Casimir bounds for spins 5/2 on a triangular prism

All 6 sites have spin s = 5/2. H = Σ J Sᵢ·Sⱼ over 9 bonds:
J = 2 on 1–2, 1–3, 1–4, 2–3, 2–5, 3–6
J = −1 on 4–5, 4–6, 5–6
Bound E₀, the lowest of its 46,656 energies, by splitting H into solvable pieces.

Bounds are rounded outwards (lower ones down, upper ones up). Gaps, the slack and its shares come from the printed numbers.

If H is a sum of pieces, E₀ is at least the sum of their lowest eigenvalues. S(A) sums the spins on the sites A, so S(A)² = Σ s(s+1) + 2Σ Sᵢ·Sⱼ. Two such spins of sizes a and b, coupled to c (written a ⊗ b → c), have S(A)·S(B) = [c(c+1) − a(a+1) − b(b+1)]/2. Images are under the 6 symmetries generated by (2 3)(5 6) and (1 2)(4 5).

Minimizing each bond, E₀ ≥ −6×2×(5/2)×(5/2 + 1) − 3×(5/2)×(5/2) = −123.75. That would need S₁·S(2,3,4) = −3×8.75 = −26.25, below its minimum −21.25.

A star is a site with some of its neighbours. A linear program shares the couplings among stars:
  S₁·S(2,4) ≥ −(5/2)×(5 + 1) = −15; likewise S₁·S(3,4), S₂·S(1,5), S₂·S(3,5), S₃·S(1,6) and S₃·S(2,6)
  −S₄·S₅ ≥ −(5/2)×(5/2) = −6.25; likewise S₄·S₆ and S₅·S₆
Pairs in several pieces get their full J: 2×1 = 2 on 1–2, 1–4 (and pairs equivalent by symmetry). So E₀ ≥ −6×15 − 3×6.25 = −108.75. No weights do better: ⟨Sᵢ·Sⱼ⟩ = −6.25 on 1–2, 1–3, 2–3; −8.75 on 1–4, 2–5, 3–6; 6.25 on 4–5, 4–6, 5–6 obeys all such inequalities at this energy. But it makes S(1,2,3)² = 26.25 + 2×(−3×6.25) = −11.25, below its minimum 0.75.

Adding triangles:
  S(1,2,3)² ≥ (1/2)×(3/2) = 0.75
  2 S₁·S₄ ≥ −2×(5/2)×(5/2 + 1) = −17.5; likewise S₂·S₅ and S₃·S₆
  −S₄·S₅ ≥ −(5/2)×(5/2) = −6.25; likewise S₄·S₆ and S₅·S₆
Subtract the squares' s(s+1) terms, 3×8.75 = 26.25. So E₀ ≥ 0.75 − 3×17.5 − 3×6.25 − 26.25 = −96.75. Bicliques such as S(1,5)·S(2,4) gain nothing.

S(A)², S(B)² and S(A)·S(B) commute, so mixed pieces are solvable too, bonded or not:
  −(43/100) S₄·S(2,3,5,6) + (7/40) S(2,3,5,6)² is least at 5/2 ⊗ 3 → 11/2: −(43/100)×(15/2) + (7/40)×12 = −9/8 [3 images]
  (13/20) S₁·S(2,3,4) + (7/40) S(2,3,4)² is least at 5/2 ⊗ 9/2 → 2: (13/20)×(−55/4) + (7/40)×(99/4) = −737/160 [3 images]
  −(27/100) S(1,4)·S(5,6) + (13/40) S(1,4)² + (1/40) S(5,6)² is least at 2 ⊗ 5 → 7: −(27/100)×10 + (13/40)×6 + (1/40)×30 = 0 [3 images]
Pairs in several pieces get their full J: 2×13/20 + 2×7/20 = 2 on 1–2, 1–4; 2×7/20 − 27/100 − 43/100 = 0 on 1–5; 7/20 + 1/20 − 2×27/100 − 2×43/100 = −1 on 4–5 (and pairs equivalent by symmetry). Subtract the squares' s(s+1) terms, (231/40)×(35/4) = 1617/32. So E₀ ≥ −3×9/8 − 3×737/160 − 1617/32 = −2709/40.

Any state's mean energy bounds E₀ from above. A collinear state with 2, 3 down frustrates 1–4, 2–3 and gives −4×12.5 − 3×6.25 + 2×12.5 = −43.75. In a coupled state Sᵢ acts as gᵢS(A) (projection theorem), with g = 1 at first. Joining A to B adds the energy K times the product S(A)·S(B), where K = Σ J gᵢgⱼ over the bonds between them:
  Align S(1,5) to 5: g = 1/2.
  Align S(2,4) to 5: g = 1/2.
  S(1,5) with S(2,4), 5 ⊗ 5 → 2: product (6 − 30 − 30)/2 = −27, K = 3×2×(1/2)×(1/2) − 1×(1/2)×(1/2) = 1.25, energy −33.75; g scales by 1/2 and 1/2.
  S(1,2,4,5) with S₆, 2 ⊗ 5/2 → 9/2: product (24.75 − 6 − 8.75)/2 = 5, K = −2×1×(1/4) = −0.5, energy −2.5; g scales by (6 + 5)/24.75 = 4/9 and 5/9.
  S(1,2,4,5,6) with S₃, 9/2 ⊗ 5/2 → 2: product (6 − 24.75 − 8.75)/2 = −13.75, K = 2×2×(1/9) + 2×(5/9) = 14/9, energy −385/18.
So E₀ ≤ −33.75 − 2.5 − 385/18 = −2075/36, with S = 2.

method | certified E₀ | relative gap to −63.314
9 bonds | ≥ −123.750 | 95.5%
+ 24 stars | ≥ −108.750 | 72%
+ 2 triangles | ≥ −96.750 | 53%
+ 3 bicliques | ≥ −96.750 | 53%
9 pieces as above | ≥ −67.725 | 7.0%
best mixed pieces found (<0.1 s) | ≥ −67.717 | 7.0%
SDP, ⟨O†O⟩ ≥ 0 for O linear in the spins (4 moments, <0.1 s) | ≥ −74.612 | 18%
SDP, O quadratic (30 moments, <0.1 s) | ≥ −65.027 | 2.7%
collinear | ≤ −43.750 | 31%
coupled | ≤ −57.638 | 9.0%
diagonalization (blocks ≤ 609, 0.5 s) | −63.315 to −63.314 | 0

Uncertified ⟨Sᵢ·Sⱼ⟩, averaged over images, in one of the degenerate ground states (coupled state in brackets): −3.06 (−3.27) on 1–2, −6.11 (−7.05) on 1–4, 2.76 (−1.42) on 4–5. The last split's slack, −63.314 + 67.725 = 4.411, divides among its pieces by how far their means in that state (from unrounded correlations) exceed their minima:
piece | mean | minimum | share with images
−0.27 S(1,4)·S(5,6) + 0.325 S(1,4)² + 0.025 S(5,6)² | 0.53 | 0 | 36%
0.65 S₁·S(2,3,4) + 0.175 S(2,3,4)² | −4.08 | −737/160 | 36%
−0.43 S₄·S(2,3,5,6) + 0.175 S(2,3,5,6)² | −0.71 | −1.125 | 28%

Diagonalization finds S = 4 for the ground state, not the coupled state's 2. It puts other total spins, led by 3, above −63.086, so at least 0.228 higher.